Critical couplings of the ion-sphere potential, from Birman–Schwinger traces

In the continuum in three dimensions, H = −∇² − g v(r) (ħ = 1, mass ½), with v(r) = 1/r − 3/2 + r²/2 for r < 1 and v = 0 beyond. Bound states with ℓ = 3 appear at couplings g₁ < g₂ < …. Bound the first two from the sums Tₙ = Σⱼ gⱼ⁻ⁿ, then repeat for ℓ = 4 and for ℓ = 5.

Bounds are rounded outwards (lower ones down, upper ones up). Percentages come from the printed numbers.

At zero energy the radial function is r³f, with f″ + 8f′/r = −g v f and f(0) = 1. It joins 1/r⁴ at r = 1 when the Jost function D(g) = f(1) + f′(1)/7 vanishes. In f = Σ(−g)ⁿfₙ, with f₀ = 1, the step from v fₙ to fₙ₊₁ turns r^p into r^(p+2)/((p + 2)(p + 9)). With D = Σ(−g)ⁿdₙ, so that dₙ₊₁ = ∫₀¹ r v fₙ dr/7:

v f₀ = 1/r − 3/2 + r²/2
f₁ = r/8 − r²/12 + r⁴/88
d₁ = 1/7 − 3/28 + 1/56 = 3/56 ≈ 0.05357143
v f₁ = 1/8 − 13r/48 + r²/8 + 13r³/176 − 31r⁴/528 + r⁶/176
f₂ = r²/144 − 13r³/1440 + r⁴/352 + 13r⁵/10560 − 31r⁶/41184 + r⁸/21120
d₂ = 1/112 − 13/1008 + 1/224 + 13/6160 − 31/22176 + 1/9856 = 83/63360 ≈ 0.001309975
v f₂ = r/144 − 7r²/360 + 173r³/10560 + 7r⁴/15840 − 651r⁵/91520 + 35r⁶/13728 + 7r⁷/10560 − 67r⁸/149760 + r¹⁰/42240
f₃ = r³/4320 − 7r⁴/15840 + 173r⁵/633600 + 7r⁶/1235520 − 93r⁷/1281280 + 7r⁸/329472 + 7r⁹/1520640 − 67r¹⁰/25459200 + r¹²/9630720
d₃ = 4523/230630400 ≈ 0.00001961146
d₄ ≈ 2.033225×10⁻⁷, d₅ ≈ 1.564801×10⁻⁹, d₆ ≈ 9.354029×10⁻¹²

Decimals are shown rounded, and later steps use unrounded values. D is the determinant Π(1 − g/gⱼ) of a positive kernel, so T₁ = d₁, T₂ = d₁T₁ − 2d₂, and so on by Newton's identities:

T₂ = 9/3136 − 83/31680 = 97/388080 ≈ 0.0002499485
T₃ = 97/7244160 − 83/1182720 + 4523/76876800 = 241/117717600 ≈ 2.047272×10⁻⁶
T₄ ≈ 1.0967531×10⁻⁷ − 3.2742618×10⁻⁷ + 1.05061419×10⁻⁶ − 8.1329000×10⁻⁷ ≈ 1.957332×10⁻⁸
T₅ ≈ 2.002784×10⁻¹⁰, T₆ ≈ 2.122947×10⁻¹²

Positivity means Tₙ^(−1/n) < g₁ < Tₙ₋₁/Tₙ. By Bonferroni's inequalities, the first zero of D cut off at order n is a lower bound for odd n and an upper one for even n. A validated node count gives 89.53 < g₁ < 89.54, and brackets give each printed bound's relative error, from the middle of that interval.

n | Tₙ^(−1/n) | Tₙ₋₁/Tₙ | zero at order n
1 | 18.6 (79%) | none | 18.6 (79%)
2 | 63.2 (29%) | 215 (140%) | none
3 | 78.7 (12%) | 122.1 (36%) | 31.4 (65%)
4 | 84.5 (5.6%) | 104.6 (17%) | none
5 | 87.0 (2.8%) | 97.8 (9.2%) | 44.9 (50%)
6 | 88.2 (1.5%) | 94.4 (5.4%) | none

Four traces also define a 2×2 Ritz problem, (T₁ − gT₂)(T₃ − gT₄) = (T₂ − gT₃)², or g² − 765.8490g + 67334.15 = 0. Its roots G₁ ≈ 101.3272 and G₂ ≈ 664.52 give g₁ ≤ 101.4, 1.3 times closer than T₃/T₄, and g₂ ≤ 665. Taking G₂⁻⁴ ≈ 5.13×10⁻¹² out of T₄ raises that trace's bound from 84.5442 to g₁ ≥ 84.5497, which removes 0.11% of its error. Taking G₁⁻⁴ ≈ 9.4863×10⁻⁹ out of T₄ gives g₂ ≥ 99, which is 27% below the node count's g₂ ≈ 136.03.

For ℓ = 4, the divisor is (p + 2)(p + 11) and D = f(1) + f′(1)/9:
v f₀ = 1/r − 3/2 + r²/2
f₁ = r/10 − 3r²/44 + r⁴/104
d₁ = 1/9 − 1/12 + 1/72 = 1/24 ≈ 0.04166667
v f₁ = 1/10 − 12r/55 + 9r²/88 + 31r³/520 − 111r⁴/2288 + r⁶/208
f₂ = r²/220 − r³/165 + 9r⁴/4576 + 31r⁵/36400 − 37r⁶/68640 + r⁸/28288
d₂ = 1/180 − 4/495 + 1/352 + 31/23400 − 37/41184 + 1/14976 = 3331/4118400 ≈ 0.0008088092
d₃ ≈ 9.786464×10⁻⁶, d₄ ≈ 8.331210×10⁻⁸
T₂ = 1/576 − 3331/2059200 = 61/514800 ≈ 0.0001184926
T₃ = 61/12355200 − 3331/98841600 + 805769/27445017600 = 59/98960400 ≈ 5.961981×10⁻⁷
T₄ ≈ 2.4841586×10⁻⁸ − 9.5837925×10⁻⁸ + 4.07769318×10⁻⁷ − 3.33248385×10⁻⁷ ≈ 3.524594×10⁻⁹
Then g² − 1225.560g + 173689.3 = 0, so 129 ≤ g₁ ≤ 164 and, from T₄, 147 ≤ g₂ ≤ 1063.

For ℓ = 5, the divisor is (p + 2)(p + 13) and D = f(1) + f′(1)/11:
v f₀ = 1/r − 3/2 + r²/2
f₁ = r/12 − 3r²/52 + r⁴/120
d₁ = 1/11 − 3/44 + 1/88 = 3/88 ≈ 0.03409091
v f₁ = 1/12 − 19r/104 + 9r²/104 + r³/20 − 43r⁴/1040 + r⁶/240
f₂ = r²/312 − 19r³/4368 + 3r⁴/2080 + r⁵/1600 − 43r⁶/106080 + r⁸/36480
d₂ = 1/264 − 19/3432 + 9/4576 + 1/1100 − 43/68640 + 1/21120 = 251/457600 ≈ 0.0005485140
d₃ ≈ 5.566401×10⁻⁶, d₄ ≈ 4.016983×10⁻⁸
T₂ = 9/7744 − 251/228800 = 41/629200 ≈ 0.00006516211
T₃ = 123/55369600 − 753/40268800 + 8707889/521455334400 ≈ 2.212991×10⁻⁷
T₄ ≈ 7.5442890×10⁻⁹ − 3.57423290×10⁻⁸ + 1.897636817×10⁻⁷ − 1.606793100×10⁻⁷ ≈ 8.863317×10⁻¹⁰
Then g² − 1798.640g + 375565.1 = 0, so 183 ≤ g₁ ≤ 242 and, from T₄, 202 ≤ g₂ ≤ 1558.

In these two cases node counts give g₁ ≈ 140.84 and 203.61, and g₂ ≈ 197.99 and 271.38, so g₂/g₁ goes from 1.52 to 1.41 and 1.33. Bargmann's 1/T₁ now falls short of g₁ by 83% and 86%, and T₂^(−1/2) by 35% and 39%. These intervals don't order the second ℓ = 3 level and the first ℓ = 5 level, which the node count puts at g ≈ 136.03 and 203.61.